Ground-state conditions on ⟨Z⟩ for the spin-1/2 XYZ model in a field on a 2/5-depleted body-centred cubic lattice, J = (1, 0.6), η = 0.5, Δ = −0.3, h = 0.5

Spins 1/2 with Pauli matrices X, Y, Z sit on an infinite body-centred cubic lattice with 2/5 of its sites removed. Its 3D cell has three sites (A1, A2, B), and A2(0,−1,0) is A2 shifted by (0,−1,0) cells. Each cell's five bonds form two symmetry classes:
class 1, J₁ = 1: A1–A2, A1–A2(0,−1,0), A1–A2(−1,−1,0) (making sheets)
class 2, J₂ = 0.6: A1–B(0,0,1), A2–B (making three-site paths)
H = Σ J (XᵢXⱼ + η YᵢYⱼ + Δ ZᵢZⱼ) − h Σ Zᵢ counts each bond once, with η = 0.5, Δ = −0.3 and h = 0.5. Bound m(B), the mean of ⟨Z⟩ over the B sites, from both sides, for every periodic state that has the least energy per site, e.

Bounds and ranges are rounded outwards (lower ends down, upper ends up). Widths and percentages come from the printed numbers.

Let x₁, x₂ be the means of ⟨XX⟩ over each class, y₁, y₂ those of ⟨YY⟩ over each class, z₁, z₂ those of ⟨ZZ⟩ over each class and m(A), m(B) those of ⟨Z⟩ over each letter's sites. Then e = x₁ + 0.4 x₂ + 0.5 y₁ + 0.2 y₂ − 0.3 z₁ − 0.12 z₂ − (1/3)m(A) − (1/6)m(B). A ground state is stationary, ⟨[H, O]⟩ = 0 for any local O. It is also stable, ⟨P†[H, P]⟩ ≥ 0, as no local operator P can lower its energy (Bratteli–Kishimoto–Robinson). Both conditions are linear in the state, so they survive averaging over symmetries.

Call B site 0 and its neighbours A2, A1(0,0,−1) sites 1 to 2. Then
  [H, X₀]/2i = −0.5 Y₀ − 0.18 Y₀Z₁ − 0.18 Y₀Z₂ − 0.3 Z₀Y₁ − 0.3 Z₀Y₂
  [H, Y₀]/2i = 0.5 X₀ + 0.18 X₀Z₁ + 0.18 X₀Z₂ + 0.6 Z₀X₁ + 0.6 Z₀X₂
For P = aX₀ + ibY₀, stability reads a²(0.5 m(B) + 0.36 z₂ − 0.6 y₂) + 2ab(−0.5 − 0.36 m(A)) + b²(0.5 m(B) + 0.36 z₂ − 1.2 x₂) ≥ 0 for all real a and b. In particular a = ±b gives m(B) + 0.72 z₂ − 0.6 y₂ − 1.2 x₂ − 1 − 0.72 m(A) ≥ 0 and m(B) + 0.72 z₂ − 0.6 y₂ − 1.2 x₂ + 1 + 0.72 m(A) ≥ 0.
Stationarity of Y₀X₁, with equivalent strings merged and A1 as site 3, is
  0.6 m(B) − 0.3 m(A) + 0.5 x₂ − 0.5 y₂ + 0.18 ⟨X₀X₁Z₂⟩ − 0.9 ⟨Y₀Y₁Z₃⟩ − 1.5 ⟨Y₀Z₁Y₃⟩ + 0.6 ⟨Z₀X₁X₂⟩ = 0.

Any state bounds e from above. These repeat a unit along the given cell vectors, perhaps with commuting or disjoint gates on top, so that interval arithmetic can evaluate them on the infinite lattice.
optimized unit | repeated by | e ≤
six unentangled spins | (1,0,0) (0,1,2) (0,1,0) | −1.4748
six spins with 10 commuting gates exp(−iθSᶻSᶻ), one a bond, in local axes | (1,0,0) (0,1,2) (0,1,0) | −1.4781
two 12-site clusters | (2,2,0) (1,−1,0) (0,1,2) | −1.4770
two 12-site clusters joined by four 4-site, two 3-site and one 2-site gate | (2,2,0) (1,1,2) (1,−1,0) | −1.4782

The matrix ⟨P†Q⟩ over any list of operators is positive semidefinite in every state. A ground state averaged over symmetries keeps its energy, so entries can be equated under translations and 12 point operations, and many vanish or coincide by spin symmetries and time reversal. Optimizing over the remaining entries, or moments, is a semidefinite program, whose dual certificate is verified in interval arithmetic. Lists are centred on A1 and B, with 1 included, and reach is the sum of an operator's sites' distances from the centre, in bonds. This positivity uses X, Y, Z to reach 2 (45+27); H's own bond strings to reach 3 (42+24); other Pauli strings on bonds to reach 3 (84+48); products of spins two steps apart to reach 2 (144+63). Stability uses X, Y, Z to reach 2 (45+27); bond strings to reach 1 (36+18). The equations come from those short products O of two listed operators whose commutator needs no new moment. Each row minimizes and maximizes m(B), and also e where no trial energy is assumed.
row | constraints | moments | equations | m(B) | width, of the possible 2 | e | seconds for m(B)
1 | positivity, and e at most the unentangled state's | 1161 | 0 | 0.314 to 0.559 | 12% | ≥ −1.4788 | 5
2 | positivity, and e at most the best trial state's | 1161 | 0 | 0.395 to 0.485 | 4.5% | ≥ −1.4788 | 5
3 | positivity and stationarity, with no trial state | 1161 | 73 | −1.000 to 1.000 | 100% | −1.4788 to 1.5339 | 2
4 | row 3, and stability for P on one site | 1161 | 73 | −0.230 to 1.000 | 62% | −1.4788 to 0.0125 | 3
5 | row 3, and stability for sums of one-site operators | 1253 | 85 | 0.125 to 1.000 | 44% | −1.4788 to −0.1951 | 4
6 | row 5, with bond strings in those sums | 1253 | 85 | 0.371 to 1.000 | 31% | −1.4788 to −0.8715 | 4
7 | row 6 without stationarity | 1253 | 0 | 0.308 to 1.000 | 35% | −1.4788 to −0.8407 | 5
8 | row 6, and e at most the best trial state's | 1253 | 85 | 0.435 to 0.448 | 0.65% | ≥ −1.4788 | 7
9 | row 8 with longer lists | 3124 | 235 | 0.437 to 0.444 | 0.35% | ≥ −1.4786 | 43

Row 9 takes X, Y, Z to reach 3 (108+81); three-spin products to reach 2 (162+27) for positivity and X, Y, Z to reach 3 (108+81) for stability. The trial energy alone (row 2) leaves a window of 0.09, stability and stationarity alone (row 6) leave 0.629, and together (row 8) they leave 0.013. With no wavefunction at all, the conditions prove e ≤ −0.8715, which is weaker than even the unentangled state.

The rows' certificates aren't printed. Row 9 gives the best lower bound on e, and a trial state the best upper one. So −1.4786 ≤ e ≤ −1.4782. Diagonalizing 12 sites with periods (1,2,1) (1,0,1) (1,0,−1) gives an uncertified −1.2442, which the upper bound rules out for the infinite lattice.
The result is 0.437 ≤ m(B) ≤ 0.444, from row 9. The unentangled state has 0.443, and the best trial state has 0.440. Row 8 also bounds other symmetry-averaged means:
mean | proved range
x₁ | −0.952 to −0.947
x₂ | −0.876 to −0.868
y₁ | −0.046 to −0.031
XX on A1–B (2 steps apart) | 0.869 to 0.877
XX on A1–A1(1,0,0) (2 steps apart) | 0.947 to 0.952
XX on A1–A1(0,0,1) (3 steps apart) | −0.953 to −0.944

At other fields, row 6 needs no trial state to give:
h | m(B) | e | width of e's range, relative to its lower end
0.1 | −0.699 to 1.000 | −1.4088 to −0.3448 | 76%
0.3 | 0.041 to 1.000 | −1.4324 to −0.5959 | 58%
0.7 | 0.563 to 1.000 | −1.5467 to −1.1195 | 28%
0.9 | 0.681 to 1.000 | −1.6350 to −1.3531 | 17%
1.3 | 0.841 to 0.999 | −1.8688 to −1.7614 | 5.7%